Bound states of a network with twelve attractive vertices and one lead

The wires are AB, AC, AM, BD, CE, DG, EF, FI, GH, HJ, JK, KL, KM of length 1. A half-infinite lead starts at F. A continuous ψ has the energy ∫ψ′² + Σαψ(vertex)², with α = −2 at C, D, J and K; α = −1 at A, B, E, F, G, H, L and M; α = 0 at I. Count the levels λ = −κ² below the continuum, and bound them.

Bounds on λ and κ are rounded outwards (lower ones down, upper ones up), and for the supersolution κ coth κℓ is rounded down and κ/sinh κℓ up. Percentages and factors come from the printed bounds, and are rounded up.

For given vertex values, named after the vertices, the least energy is approached with ψ linear on the wires and nearly constant on the leads:

2A² + B² + E² + F² + G² + H² + I² + K² + M² − 2AB − 2AC − 2AM − 2BD − 2CE − 2DG − 2EF − 2FI − 2GH − 2HJ − 2JK − 2KL − 2KM
= (I − F)² + (B − A − D)² − (D + A + G)² + (E − C − F)² − (F + C)² + 2(G + A/2 − H/2)² + (1/2)(H + A − 2J)² − 2(J − A/2 + K/2)² + (M − A − K)² + (1/2)(A − 2C − 3K)² − 2(C + 3K/2)² + (1/2)(K − 2L)² − 2L².

With five negative squares, there are exactly five negative levels.

Cutting every wire at its midpoint lowers all levels, and forcing ψ = 0 at a vertex's neighbours raises the lowest. Either way, each attractive vertex is left at the centre of a star, whose κ solves one equation.

vertex | cut star | pinned star
A | κ[3 tanh(κ/2)] = 1, κ ≤ 0.84 | unbound: Σ1/ℓ = 3 ≥ 1
B, E, G, H, M | κ[2 tanh(κ/2)] = 1, κ ≤ 1.044 | unbound: Σ1/ℓ = 2 ≥ 1
C, D, J | κ[2 tanh(κ/2)] = 2, κ ≤ 1.544 | unbound: Σ1/ℓ = 2 ≥ 2
F | κ[1 + 2 tanh(κ/2)] = 1, κ ≤ 0.624 | unbound: Σ1/ℓ = 2 ≥ 1
K | κ[3 tanh(κ/2)] = 2, κ ≤ 1.223 | unbound: Σ1/ℓ = 3 ≥ 2
L | κ[tanh(κ/2)] = 1, κ ≤ 1.544 | unbound: Σ1/ℓ = 1 ≥ 1

So λ₁ ≥ −2.39. No pinned star binds, though the network does.

For given vertex values, the least energy plus κ²∫ψ² is a quadratic form. Its matrix Q has the diagonal α + κ×(leads) + Σκ coth κℓ and the off-diagonals −κ/sinh κℓ. At κ = 1.3, (κ coth κℓ, κ/sinh κℓ) is (1.508, 0.766) for ℓ = 1. Rounded down and applied to (11, 15, 13, 28, 6, 2, 21, 27, 2, 50, 39, 59, 19), Q gives

A: 3.524×11 − 0.766×(15 + 13 + 19) = 2.762
B: 2.016×15 − 0.766×(11 + 28) = 0.366
C: 1.016×13 − 0.766×(11 + 6) = 0.186
D: 1.016×28 − 0.766×(15 + 21) = 0.872
E: 2.016×6 − 0.766×(13 + 2) = 0.606
F: 3.316×2 − 0.766×(6 + 2) = 0.504
G: 2.016×21 − 0.766×(28 + 27) = 0.206
H: 2.016×27 − 0.766×(21 + 50) = 0.046
I: 1.508×2 − 0.766×2 = 1.484
J: 1.016×50 − 0.766×(27 + 39) = 0.244
K: 2.524×39 − 0.766×(50 + 59 + 19) = 0.388
L: 0.508×59 − 0.766×39 = 0.098
M: 2.016×19 − 0.766×(11 + 39) = 0.004

Such a positive vector with no negative row (a supersolution) makes Q positive semidefinite, so λ₁ ≥ −1.69. In general Q has one negative pivot for each level below −κ². Take the pivots from A to M.

At κ = 1.294 they are 3.51, 1.84, 0.826, 0.683, 1.29, 2.85, 1.14, 1.49, 1.30, 0.615, 1.56, 0.126, 0.024, and at 1.293 the negative one is M's −0.028, so −1.6745 ≤ λ₁ ≤ −1.6718.
At κ = 1.163 they are 3.24, 1.63, 0.605, 0.415, 0.715, 2.08, 0.135, −2.99, 1.16, 1.02, 1.61, 0.011, 0.098, and at 1.162 the negative ones are H's −3.6 and M's −3.7, so −1.3526 ≤ λ₂ ≤ −1.3502.
At κ = 1.084 they are 3.09, 1.51, 0.474, 0.242, 0.093, −4.54, 2.43, 1.45, 0.828, 0.190, −1.52, 0.814, 0.00031, and at 1.083 the negative ones are F's −5.6, K's −1.9 and M's −0.099, so −1.1751 ≤ λ₃ ≤ −1.1728.
At κ = 0.805 they are 2.62, 1.11, 0.020, −3.55, −2.29, 2.57, 4.88, 1.25, 0.855, −0.237, 5.03, 0.046, 0.025, and at 0.804 the negative ones are D's −3.9, E's −2.3, J's −0.24 and M's −0.025, so −0.6481 ≤ λ₄ ≤ −0.6464.
At κ = 0.334 they are 2.11, 0.617, −0.720, −0.756, 3.71, 1.15, 1.80, 0.539, 0.104, −2.52, 1.49, −0.608, 0.0017, and at 0.333 the negative ones are C's −0.72, D's −0.76, J's −2.5, L's −0.61 and M's −0.012, so −0.11156 ≤ λ₅ ≤ −0.11088.

Against those upper bounds, κ² of the deepest cut stars overstates the binding energies by at most 43%, 77%, a factor of 2.1, a factor of 3.7 and a factor of 14, and the supersolution, with κ set just above the numerical ground state's, overstates the first by at most 1.1%.

With R the inverse of the zero-energy form's matrix, changing one α by −1/Rᵥᵥ makes that form singular, and a level passes through zero.

vertex | α | Rᵥᵥ | the count becomes
A | −1 | 0 | 5 for every α
B | −1 | 1/2 | 6 for α < −3
C | −2 | −1/2 | 4 for α ≥ 0
D | −2 | −1/2 | 4 for α ≥ 0
E | −1 | 0 | 5 for every α
F | −1 | −3/2 | 4 for α ≥ −1/3
G | −1 | 1/2 | 6 for α < −3
H | −1 | 0 | 5 for every α
I | 0 | −1/2 | 4 for α ≥ 2
J | −2 | −1/2 | 4 for α ≥ 0
K | −2 | 0 | 5 for every α
L | −1 | −1/2 | 4 for α ≥ 1
M | −1 | 1 | 6 for α < −2